Ground-state phase diagram of the Ising model on the fcc lattice of corners and face centres

The infinite fcc lattice of corners and face centres consists of the integer points (x, y, z) with no odd coordinate (type A) or two (type B), with metric R² = x² + y² + z². Each site has a spin σ = ±1, and H = Σ J σᵢσⱼ, counting each pair once, with couplings labelled by symmetry class.

class | R² | example | pairs per site
1 | 2 | (0,0,0) to (1,1,0), A–B | 3
1′ | 2 | (1,1,0) to (1,0,1), B–B | 3
2 | 4 | (−1,1,0) to (1,1,0), B–B, ends share 2 class-1 neighbours | 3/2

Bound the ground-state energy per site, E₀, for all real J₁, J₁′ and J₂.

With spatial averages C = ⟨σᵢσⱼ⟩, the energy per site is E = 3J₁C₁ + 3J₁′C₁′ + (3/2)J₂C₂. An inequality that holds in every state of a small cluster can be averaged over all the cluster's symmetry images. That makes it a linear constraint on these moments in any configuration, periodic or not. Below, a, b, c, … are the values on a cluster's sites, in order, and brackets give the classes of their pairs.

On the right triangle a (0,0,0), b (−1,1,0), c (1,1,0) [ab, ac in class 1; bc in 2], ⟨(b+c−a)²⟩ = 3 − 4C₁ + 2C₂ ≥ 1, as the sum is odd, so L₁ = 1 − 2C₁ + C₂ ≥ 0.
On the equilateral triangle a (0,0,0), b (1,1,0), c (1,0,1) [ab, ac in 1; bc in 1′], (b+c−a)² ≥ 1 gives L₂ = 1 − 2C₁ + C₁′ ≥ 0.
On (1,−1,0), (1,1,0), (1,0,1) [ac, bc in 1′; ab in 2], (a+b−c)² ≥ 1 gives L₃ = 1 − 2C₁′ + C₂ ≥ 0.
On (1,1,0), (1,0,1), (0,1,1) [all pairs in class 1′], (a+b+c)² ≥ 1 gives L₄ = 1 + 3C₁′ ≥ 0.
On the sites of L₁, (a+b+c)² ≥ 1 gives L₅ = 1 + 2C₁ + C₂ ≥ 0.
On the sites of L₂, (a+b+c)² ≥ 1 gives L₆ = 1 + 2C₁ + C₁′ ≥ 0.
On a (1,0,−1), b (1,−1,0), c (0,0,0), d (1,1,0), e (1,0,1) [ac, bc, cd, ce in 1; ab, ad, be, de in 1′; ae, bd in 2], ⟨(a+b−c+d+e)²⟩ = 5 − 8C₁ + 8C₁′ + 4C₂ ≥ 1, so L₇ = 1 − 2C₁ + 2C₁′ + C₂ ≥ 0.
On the sites of L₇, ⟨(a+b+c+d+e)²⟩ = 5 + 8C₁ + 8C₁′ + 4C₂ ≥ 1, so L₈ = 1 + 2C₁ + 2C₁′ + C₂ ≥ 0.

These, with the obvious 1 − C₂ ≥ 0, enclose a polytope with 10 vertices. As E is linear, its least value at a vertex bounds E₀ from below.

vertex | k with Lₖ = 0 | C₁ | C₁′ | C₂ | E
I | 1, 2, 3 | 1 | 1 | 1 | (6J₁ + 6J₁′ + 3J₂)/2
II | 2, 4 | 1/3 | −1/3 | 1 | (2J₁ − 2J₁′ + 3J₂)/2
III | 4, 6 | −1/3 | −1/3 | 1 | (3J₂ − 2J₁ − 2J₁′)/2
IV | 3, 5, 6 | −1 | 1 | 1 | (6J₁′ + 3J₂ − 6J₁)/2
V | 2, 4, 7 | 1/3 | −1/3 | 1/3 | (2J₁ − 2J₁′ + J₂)/2
VI | 1, 3, 5, 7, 8 | 0 | 0 | −1 | −3J₂/2
VII | 4, 6, 8 | −1/3 | −1/3 | 1/3 | (J₂ − 2J₁ − 2J₁′)/2
VIII | 4, 7, 8 | 0 | −1/3 | −1/3 | (−2J₁′ − J₂)/2
IX | 1, 2, 7 | 1/2 | 0 | 0 | 3J₁/2
X | 5, 6, 8 | −1/2 | 0 | 0 | −3J₁/2

Periodic structures realize these:
I: σ = +1 everywhere.
II: σ = −1 only at (1,1,0), with periods (2,0,0), (0,2,0), (0,0,2) (4-site cell).
III: σ = −1 only where y ≡ 0 mod 2 (4-site cell).
IV: σ = −1 on type A and σ = +1 on type B.
V: σ = −1 only at (0,0,0), (1,1,0), (1,0,1), (0,1,3), with periods (2,0,0), (0,2,0), (0,0,4) (8-site cell).
VI: σ = −1 only at (1,0,1), (0,1,1), (1,1,2), with periods (2,2,0), (2,0,2), (0,2,2) (8-site cell).
VII: σ = −1 only where 2x + z ≡ 0, 1 mod 4 (8-site cell).
VIII: σ = −1 only at (1,0,−1), (1,1,0), (0,1,1), (0,3,1), (1,3,2), (1,0,3), with periods (2,2,0), (2,−2,0), (2,0,4) (16-site cell).
IX: σ = +1 only at (3,3,0), (0,1,1), (2,1,1), (3,3,2), (1,0,3), (1,2,3), with periods (4,0,0), (0,4,0), (0,0,4) (32-site cell).
X: σ = +1 only at (0,0,0), (2,0,0), (0,2,0), (2,2,0), (3,3,0), (0,1,1), (2,1,1), (0,0,2), (2,0,2), (0,2,2), (2,2,2), (3,3,2), (1,0,3), (1,2,3), with periods (4,0,0), (0,4,0), (0,0,4) (32-site cell).

As all 10 are realized, the bound is always exact. A realized vertex is a ground state wherever no adjacent vertex (in brackets) is lower, for example:
IV: J₁ ≥ 0 (I), J₁ ≥ 2J₁′ (III), J₁ ≥ J₁′ + J₂ (VI), J₁ ≥ 2J₁′ + J₂ (X).
V: J₂ ≥ 0 (II), J₁ + J₂ ≤ 0 (VIII), J₁ + 2J₁′ ≥ J₂ (IX).
VI: J₁ + J₁′ + J₂ ≥ 0 (I), J₁′ + J₂ ≥ J₁ (IV), J₂ ≥ J₁′ (VIII), J₁ + J₂ ≥ 0 (IX), J₂ ≥ J₁ (X).
VII: J₂ ≥ 0 (III), J₁ ≥ J₂ (VIII), 2J₁′ ≥ J₁ + J₂ (X).
VIII: J₁ + J₂ ≥ 0 (V), J₁′ ≥ J₂ (VI), J₂ ≥ J₁ (VII).
IX: J₁ + 2J₁′ + J₂ ≥ 0 (I), J₂ ≥ J₁ + 2J₁′ (V), J₁ + J₂ ≤ 0 (VI).
X: 2J₁′ + J₂ ≥ J₁ (IV), J₁ ≥ J₂ (VI), J₁ + J₂ ≥ 2J₁′ (VII).

The last table starts from the box in which each moment has its own range, and admits the Lₖ by cluster size. It counts the region's vertices and those that a structure realizes. The searches whose results were kept took 0.5 s.

inequalities | vertices | realized | relative volume
none | 8 | 2 | 5.27
up to 3 sites | 8 | 5 | 1.06
up to 5 sites | 10 | 10 | 1.00